Moment hierarchy for the spin-1/2 Heisenberg model on a modulated square lattice, J = (0.6, 1, 0.5)

Spins 1/2 sit on an infinite square lattice with a periodic pattern of couplings. Its 2D cell has eight sites (A1, A2, B1 to B4, C1, C2), and B1(0,−1) is B1 shifted by (0,−1) cells. Each cell's 16 bonds form three symmetry classes:
class 1, J₁ = 0.6: A1–B3, A1–B4, A2–B1(0,−1), A2–B2 (making three-site paths)
class 2, J₂ = 1: B1–C1, B1–C2, B2–C1, B2–C2(1,−1), B3–C1, B3–C2(0,−1), B4–C1(−1,0), B4–C2 (making a connected net)
class 3, J₃ = 0.5: A1–B1, A1–B2(−1,0), A2–B3, A2–B4(1,−1) (making three-site paths)
H = Σ J Sᵢ·Sⱼ counts each bond once, with ħ = 1. Bound the ground-state energy per site, e.

Bounds and proved ranges are rounded outwards (lower ends down, upper ends up), and a tiny safety margin can shift even round values. Gaps and percentages come from the printed numbers.

Let c₁, c₂, c₃ be the means of ⟨S·S⟩ over each class. Then e = 0.3 c₁ + c₂ + 0.25 c₃. Squares give a first bound. Their four-spin terms cancel by S×S = iS, and an unbonded pair is given its extreme S·S.
Let S be A1's spin, and L₁ the sum over B3, B4 and L₃ the sum over B1, B2(−1,0). For U = −2.7 S − 0.5 L₁ − 0.4 L₃ + iS×(L₁ + 0.8 L₃) and V = 1.4 + S·(L₁ + 0.8 L₃),
  0 ≤ U†·U + V² = 7.4275 + 8.9 S·L₁ + 7.44 S·L₃ + L₁² + 1.6 L₁·L₃ + 0.64 L₃².
On average S·L₁ = 2c₁, S·L₃ = 2c₃, L₁² ≤ 2, L₁·L₃ ≤ 1 and L₃² ≤ 2, so 17.8 c₁ + 14.88 c₃ ≥ −12.3075.
Let S be C1's spin, and L₂ the sum over B1, B2, B3, B4(1,0). For U = −3S − 0.5 L₂ + iS×L₂ and V = 1.5 + S·L₂,
  0 ≤ U†·U + V² = 9 + 10S·L₂ + L₂².
On average S·L₂ = 4c₂ and L₂² ≤ 6, so 40c₂ ≥ −15.
Multiplying by 0.0168 and 0.025 and adding gives e ≥ −0.58177 + R, with the remainder R = 0.00096 c₁ + 0.00002 c₃ (rounded away from zero). Since c₁ ≥ −3/4 and c₃ ≥ −3/4, R ≥ −0.00074. So e ≥ −0.5826.

Any state bounds e from above. These repeat a unit along the given cell vectors, perhaps with commuting or disjoint gates on top, so that interval arithmetic can evaluate them on the infinite lattice.
optimized unit | repeated by | e ≤
eight unentangled spins | (1,0) (0,1) | −0.3875 + 10⁻⁶
eight spins with 16 commuting gates exp(−iθSᶻSᶻ), one a bond, in local axes | (1,0) (0,1) | −0.4988
one 16-site cluster | (1,1) (1,−1) | −0.4835
two 12-site clusters joined by six 4-site gates | (1,1) (1,−2) | −0.5149

The matrix ⟨P†Q⟩ over any list of operators is positive semidefinite in every state. A ground state averaged over symmetries keeps its energy, so entries can be equated under translations and 8 point operations, and many vanish or coincide by spin symmetries and time reversal. Optimizing over the remaining entries, or moments, is a semidefinite program, whose dual certificate is verified in interval arithmetic. Lists are centred on A1, B1 and C1, with 1 included, and reach is the sum of an operator's sites' distances from the centre, in bonds. For example, with A1, B3, B1 as sites 0 to 2, the matrix's real part, summed over components, includes
P \ Q | S₀ | S₁ | S₂ | iS₀×S₁ | iS₀×S₂
S₀ | 3/4 | c₁ | c₃ | −c₁ | −c₃
S₁ | c₁ | 3/4 | ⟨S₁·S₂⟩ | c₁ | 0
S₂ | c₃ | ⟨S₁·S₂⟩ | 3/4 | 0 | c₃
iS₀×S₁ | −c₁ | c₁ | 0 | 3/8 − (1/2)c₁ | (1/2)⟨S₁·S₂⟩
iS₀×S₂ | −c₃ | 0 | c₃ | (1/2)⟨S₁·S₂⟩ | 3/8 − (1/2)c₃

rung | operators added (how many at each centre) | moments | e ≥ | relative gap to −0.5149 | uncertified c₁, c₂, c₃ | seconds
1 | Sᵢ to reach 1 (5+5+5) | 10 | −1.1626 | 126% | −0.75, −0.75, −0.75 | <0.1
2 | Sᵢ to reach 4 (41+41+41) | 94 | −1.1626 | 126% | −0.75, −0.75, −0.75 | <0.1
3 | Sᵢ·Sⱼ on bonds to reach 3 (16+16+16) | 141 | −0.7751 | 51% | −0.50, −0.50, −0.50 | <0.1
4 | Sᵢ×Sⱼ on bonds to reach 5 (36+36+36) | 394 | −0.5518 | 7.2% | −0.37, −0.36, −0.33 | 0.3
5 | rank-2 SᵢSⱼ on bonds to reach 3 (16+16+16) | 394 | −0.5518 | 7.2% | −0.37, −0.36, −0.33 | 0.3
6 | products of spins two steps apart to reach 2 (42+42+42) | 916 | −0.5452 | 5.9% | −0.36, −0.36, −0.33 | 1
7 | three-spin products to reach 2 (24+24+24) | 1274 | −0.5438 | 5.6% | −0.36, −0.35, −0.33 | 2
8 | Sᵢ to reach 6 (85+85+85); Sᵢ·Sⱼ on bonds to reach 5 (36+36+36); Sᵢ×Sⱼ on bonds to reach 9 (100+100+100); rank-2 SᵢSⱼ on bonds to reach 5 (36+36+36); three-spin products to reach 4 (88+88+88) | 4412 | −0.5373 | 4.4% | −0.36, −0.35, −0.32 | 40
Rank 2 is the symmetric traceless part of the tensor product, and pairs two steps apart get all three products. Three-spin products live on connected triples, as Sᵢ(Sⱼ·Sₖ) and Sᵢ·(Sⱼ×Sₖ). The levels of a three-arm star require 2c₁ + c₃ ≥ −1.25, but rungs 1, 2 and 3 have −2.25, −2.25 and −1.50. Rung 4 has −1.07.

Starting from rung 7's −0.5438, each group of operators is either dropped or extended by one shell, and the extensions' gains were used to choose rung 8:
operators | e ≥ if dropped | next reach (how many) | moments | e ≥ if extended
Sᵢ | −0.5587 | 5 (61+61+61) | 1688 | −0.5424
Sᵢ·Sⱼ on bonds | −0.5438 | 5 (36+36+36) | 1471 | −0.5438
Sᵢ×Sⱼ on bonds | −0.5546 | 7 (64+64+64) | 1796 | −0.5413
rank-2 SᵢSⱼ on bonds | −0.5438 | 5 (36+36+36) | 1471 | −0.5438
products of spins two steps apart | −0.5471 | 4 (138+138+138) | 2366 | −0.5429
three-spin products | −0.5452 | 3 (72+72+72) | 1556 | −0.5415
Dropping Sᵢ costs most, 0.0149 or 52% of that rung's gap. Of the extensions that were run, that of Sᵢ×Sⱼ on bonds gains most, 0.0025 or 8.7% of that rung's gap. Adding Sᵢ·Sⱼ on bonds gained 0.3875 at first, but none of that is lost by dropping them now.

Rung 8 raises the −0.5826 worked out above to −0.5373, with a separate certificate that isn't printed. So −0.5373 ≤ e ≤ −0.5149, which is 0.1274 to 0.1498 below the unentangled state's −0.3875. Quantum Monte Carlo on 800 sites at temperature 1/40 gives an uncertified −0.5211 ± 0.0001, 72% of the way from the lower bound to the upper. Minimizing and maximizing a mean under rung 7 and e ≤ −0.5149 bounds it too.
symmetry-averaged mean | rung 8, uncertified | best trial state | proved range
c₁ | −0.355 | −0.334 | −0.465 to −0.196
c₂ | −0.350 | −0.339 | −0.364 to −0.315
c₃ | −0.322 | −0.305 | −0.448 to −0.153
S·S on A1–C1 (2 steps) | 0.207 | not run | 0.118 to 0.243
S·S on A1–A2 (2 steps) | 0.196 | not run | ≥ −0.019
S·S on A1–B2 (3 steps) | −0.191 | not run | −0.336 to 0.003
S·S on A1–B3(−1,0) (3 steps) | −0.191 | not run | not run
S·S on A1–A1(1,0) (4 steps) | 0.184 | not run | not run

At other values of J₃, rung 7 and a state with commuting gates, its repeating unit and angles chosen afresh for each row, give these bounds, beside the rung's uncertified means:
J₃ | e ≥ | e ≤ | relative gap | c₁ | c₂ | c₃ | S·S on A1–C1
−0.1 | −0.4689 | −0.4302 | 9.0% | −0.44 | −0.34 | −0.16 | 0.19
0.1 | −0.4880 | −0.4487 | 8.8% | −0.42 | −0.35 | −0.22 | 0.20
0.3 | −0.5133 | −0.4716 | 8.8% | −0.39 | −0.35 | −0.28 | 0.21
0.7 | −0.5783 | −0.5295 | 9.2% | −0.33 | −0.35 | −0.36 | 0.21
0.9 | −0.6159 | −0.5631 | 9.4% | −0.30 | −0.35 | −0.39 | 0.21
1.3 | −0.6973 | −0.6370 | 9.5% | −0.26 | −0.35 | −0.42 | 0.20